Magnetization curves of an Ising model on the square-kagome lattice, with J₁, J₂ and J₄

The infinite square-kagome lattice has sites (−1,−1), (1,−1), (−1,1), (1,1) of type A and (3,0), (0,3) of type B, repeated with periods (6,0) and (0,6), with metric R² = x² + y². Each site has a spin σ = ±1, and H = Σ J σᵢσⱼ, counting each pair once, with couplings labelled by symmetry class.

class | R² | example | pairs per site
1 | 4 | (−1,1) to (1,1), A–A | 2/3
2 | 5 | (1,1) to (3,0), A–B | 4/3
4 | 16 | (1,1) to (5,1), A–A | 2/3

Bound the least energy per site E₀ at each magnetization M from 0 to 1, for (J₁, J₂, J₄) = (4, 1, 1), (5, 5, −4) and (5, 2, −1).

With spatial averages M = ⟨σ⟩ and C = ⟨σᵢσⱼ⟩, the energy per site is E = (2/3)J₁C₁ + (4/3)J₂C₂ + (2/3)J₄C₄. An inequality that holds in every state of a small cluster can be averaged over all the cluster's symmetry images. That makes it a linear constraint on these moments in any configuration, periodic or not. Below, a, b, c, … are the values on a cluster's sites, in order, and brackets give the classes of their pairs. Coexisting domains of two structures attain the chord between their points (M, E). Kanamori's method proves a chord to be E₀ by writing E minus the chord as a sum of nonnegative terms. Overall M = (2M_A + M_B)/3.

For (4, 1, 1), E = (8/3)C₁ + (4/3)C₂ + (2/3)C₄. A search of periodic cells suggests these structures, with moments (M_A, M_B, C₁, C₂, C₄):
I: σ = −1 only where 2x − y ≡ 0, 1, 5 mod 6 (6-site cell); (0, 0, −1, 0, −1); M = 0, E = −10/3
II: σ = −1 only where x + y ≡ 1, 2 mod 3 (6-site cell); (0, 1, −1, 0, −1); M = 1/3, E = −10/3
III: σ = +1 everywhere; (1, 1, 1, 1, 1); M = 1, E = 14/3

On the triangle a (3,0), b (1,1), c (5,1) [types BAA; ab, ac in class 2; bc in 4], ⟨(a+b+c)²⟩ = 3 + 4C₂ + 2C₄ ≥ 1, as the sum is odd, so L₁ = 1 + 2C₂ + C₄ ≥ 0.
Chord I–II is exact, as E + 10/3 = (2/3)L₁ + (8/3)(1 + C₁) ≥ 0.
On (1,1), (5,1) [types AA; in class 4], L₂ = ⟨(1−a)(1−b)⟩ = 1 − 2M_A + C₄ ≥ 0.
On (−1,1), (1,1) [types AA; in class 1], L₃ = ⟨(1−a)(1−b)⟩ = 1 − 2M_A + C₁ ≥ 0.
On (3,0), (1,1) [types BA; in class 2], L₄ = ⟨(1−a)(1−b)⟩ = 1 − M_A − M_B + C₂ ≥ 0.
Chord II–III is exact, as E − (12M − 22/3) = (2/3)L₂ + (8/3)L₃ + (4/3)L₄ + (8/3)(1 − M_B) ≥ 0.

So in a field, with energy E − hM, M = 1/3 for 0 < h < 12 and M = 1 for h > 12. A linear program at fixed M also bounds E₀, starting from the range that the one-site moments leave each term alone (Fréchet's inequalities). The table gives its bound at the M of I and II as larger clusters are admitted, and the worst gap there, relative to the 104/27 by which II beats a random arrangement with the same M, which has E = 14/27.

M | 0 | 1/3 | gap
each term alone (Fréchet) | −14/3 | −10/3 | 35%
plus L on ≤ 3 sites | −10/3 | −10/3 | 0

For (5, 5, −4), E = (10/3)C₁ + (20/3)C₂ − (8/3)C₄. The candidates are:
IV: σ = −1 on type A and σ = +1 on type B; (−1, 1, 1, −1, 1); M = −1/3, E = −6
V: σ = +1 on type A and σ = −1 on type B; (1, −1, 1, −1, 1); M = 1/3, E = −6
III: M = 1, E = 22/3

On the triangle a (1,−1), b (3,0), c (1,1) [types ABA; ac in 1; ab, bc in 2], (a+b+c)² ≥ 1 gives L₅ = 1 + C₁ + 2C₂ ≥ 0.
Chord IV–V is exact, as E + 6 = (10/3)L₅ + (8/3)(1 − C₄) ≥ 0.
Chord V–III is exact, as E − (20M − 38/3) = (10/3)L₃ + (20/3)L₄ + (8/3)(1 − C₄) ≥ 0.
So M = 1/3 for 0 < h < 20 and M = 1 for h > 20.

For (5, 2, −1), E = (10/3)C₁ + (8/3)C₂ − (2/3)C₄. The candidates are:
VI: σ = +1 only at (−1,−1), (−3,0), (1,1), (5,1), (1,5), with periods (6,6), (6,−6) (12-site cell); (0, −1/2, −1, 0, 1); M = −1/6, E = −4
VII: σ = −1 only where x + y ≡ 0 mod 4 (12-site cell); (0, 1, −1, 0, 1); M = 1/3, E = −4
III: M = 1, E = 16/3

Chord VI–VII is exact, as E + 4 = (4/3)L₅ + 2(1 + C₁) + (2/3)(1 − C₄) ≥ 0.
Chord VII–III is exact, as E − (14M − 26/3) = (10/3)L₃ + (8/3)L₄ + 2(1 − M_B) + (2/3)(1 − C₄) ≥ 0.
So M = 1/3 for 0 < h < 14 and M = 1 for h > 14.

The searches whose results were kept took under 0.01 s, with candidate clusters and inequalities already listed.